How much charge puts MgH¹²⁺'s 4fφ level at −50/9?

An electron in ℝ³ has H = −½Δ − λ(12/r_A + 1/r_B) in atomic units, with A and B fixed 1.5 apart. 4fφ is the lowest level with axial angular momentum 3. We enclose the coupling λ at which its energy is −50/9.

Bounds are rounded outwards (lower ones down, upper ones up), and the denominator ⟨P·WP⟩ is rounded down. Gaps come from the printed bounds.

Put ξ = (r_A+r_B)/1.5, η = (r_B−r_A)/1.5 and ψ = (x+iy)³e^(−2.5ξ)P(ξ,η), with AB along z. Times 2r_Ar_B, the equation becomes LP = λWP, with W = 19.5ξ + 16.5η ≥ 3 and
LP = −(ξ²−1)(P_ξξ − 5P_ξ) − 8ξ(P_ξ − 2.5P) − (1−η²)(P_ηη − 6.25P) + 8ηP_η.
L is symmetric for the weight [(ξ²−1)(1−η²)]³e^(−5ξ), under which ξ and η are independent, with ⟨ξ⟩ = 726/365, ⟨ξ²⟩ = 7633/1825, ⟨η²⟩ = 1/9, ⟨η⁴⟩ = 1/33, ⟨η⁶⟩ = 5/429, ⟨η⁸⟩ = 7/1287, ⟨η¹⁰⟩ = 7/2431 and ⟨η¹²⟩ = 7/4199.

λ is the lowest eigenvalue of this problem, and Temple's bound needs a floor ρ under the second. The values of 1/λ are the eigenvalues of the attraction relative to −½Δ + 50/9. For one charge Z they are (3/10)Z times 1/4 (once), 1/5, 1/6, …, from hydrogen's levels at m = 3. By Weyl's inequality, the sum's second is at most A's second plus B's first. So 1/λ₂ ≤ (18/5)(1/5) + (3/10)(1/4), and ρ = 200/159 will do. Adding the two top ones already gives λ ≥ 40/39.

L acts as
L(1) = 6.25 + 20ξ − 6.25η²,
L(η) = 14.25η + 20ξη − 6.25η³,
L(η²) = −2 + 24.25η² + 20ξη² − 6.25η⁴,
L(η³) = −6η + 36.25η³ + 20ξη³ − 6.25η⁵,
L(η⁴) = −12η² + 50.25η⁴ + 20ξη⁴ − 6.25η⁶,
so P = 3 + 7η + 9η² + 7η³ + 2η⁴ has LP = 0.75 + 60ξ + 57.75η + 140ξη + 175.5η² + 180ξη² + 210η³ + 140ξη³ + 44.25η⁴ + 40ξη⁴ − 43.75η⁵ − 12.5η⁶ and WP = 58.5ξ + 49.5η + 136.5ξη + 115.5η² + 175.5ξη² + 148.5η³ + 136.5ξη³ + 115.5η⁴ + 39ξη⁴ + 33η⁵.
Then ⟨P·LP⟩/⟨P·WP⟩ ≈ 1318.95/1249.85, the mean, is between 1.0552 and 1.0553, so λ ≤ 1.0553. The residual f = LP − 1.06WP is
0.75 − 2.01ξ + 5.28η − 4.69ξη + 53.07η² − 6.03ξη² + 52.59η³ − 4.69ξη³ − 78.18η⁴ − 1.34ξη⁴ − 78.73η⁵ − 12.5η⁶.
Averaged over η, f² is about 41.46 − 40.76ξ + 12.23ξ², and its exact coefficients give ⟨f²⟩ ≤ 11.6. The variance is at most ⟨f²/W⟩/⟨P·WP⟩, and W ≥ 3 puts that under 11.6/(3×1249.85) ≤ 0.00310. Temple's bound, mean − variance/(ρ − mean), is λ ≥ 1.0552 − 0.00310/(200/159 − 1.0553) ≥ 1.039.

Goerisch's device recovers what W ≥ 3 wastes: for any polynomial w, ⟨f²/W⟩ ≤ 2⟨fw⟩ − ⟨Ww²⟩ + ⟨(f−Ww)²⟩/3. From 3.87 at w = 0, the best w of degrees (0,1) in ξ and η gives 3.08 (λ ≥ 1.0430), (1,2) gives 2.51 (λ ≥ 1.0452), (1,4) gives 0.373 (λ ≥ 1.0537), (2,6) gives 0.257 (λ ≥ 1.0541) and (4,8) gives 0.251 (λ ≥ 1.0542).

At w = 0, dropping any term but the 3 from 3 + 7η + 9η² + 7η³ + 2η⁴ leaves only λ ≤ 1.14 without 7η, only λ ≤ 1.10 without 9η², [0.60, 1.07] without 7η³ and [1.008, 1.056] without 2η⁴.

Lehmann's method maximizes Temple's bound over all P of given degrees in ξ and η, still with ρ = 200/159. The small w has the same degrees as P, and the large w, which the gap refers to, one more in ξ and two more in η. Each row raises whichever degree turns out to help more.
degrees | λ ≥ (small w) | λ ≥ (large w) | λ ≤ | gap/λ | time
(0,0) | none | 0.758 | 1.169 | 39% | 2 ms
(0,1) | 0.774 | 1.028 | 1.082 | 5.1% | 3 ms
(0,2) | 1.010 | 1.048 | 1.060 | 1.1% | 5 ms
(0,3) | 1.0445 | 1.0534 | 1.0556 | 0.21% | 8 ms
(0,4) | 1.05146 | 1.05459 | 1.05514 | 0.052% | 10 ms
(1,4) | 1.05435 | 1.05482 | 1.05502 | 0.019% | 30 ms
(1,5) | 1.054822 | 1.054961 | 1.054994 | 0.0031% | 40 ms
(2,5) | 1.054930 | 1.054977 | 1.054991 | 0.0013% | 90 ms
(2,6) | 1.0549762 | 1.0549869 | 1.0549894 | 0.00024% | 0.1 s

By scaling, charges 12 and 1 at the distance 1.5λ have the energy (−50/9)/λ². By the virial theorem, distance times energy falls as they part, so MgH¹²⁺ at 1.5 has 4fφ above (−50/9)/1.054986 ≥ −5.266.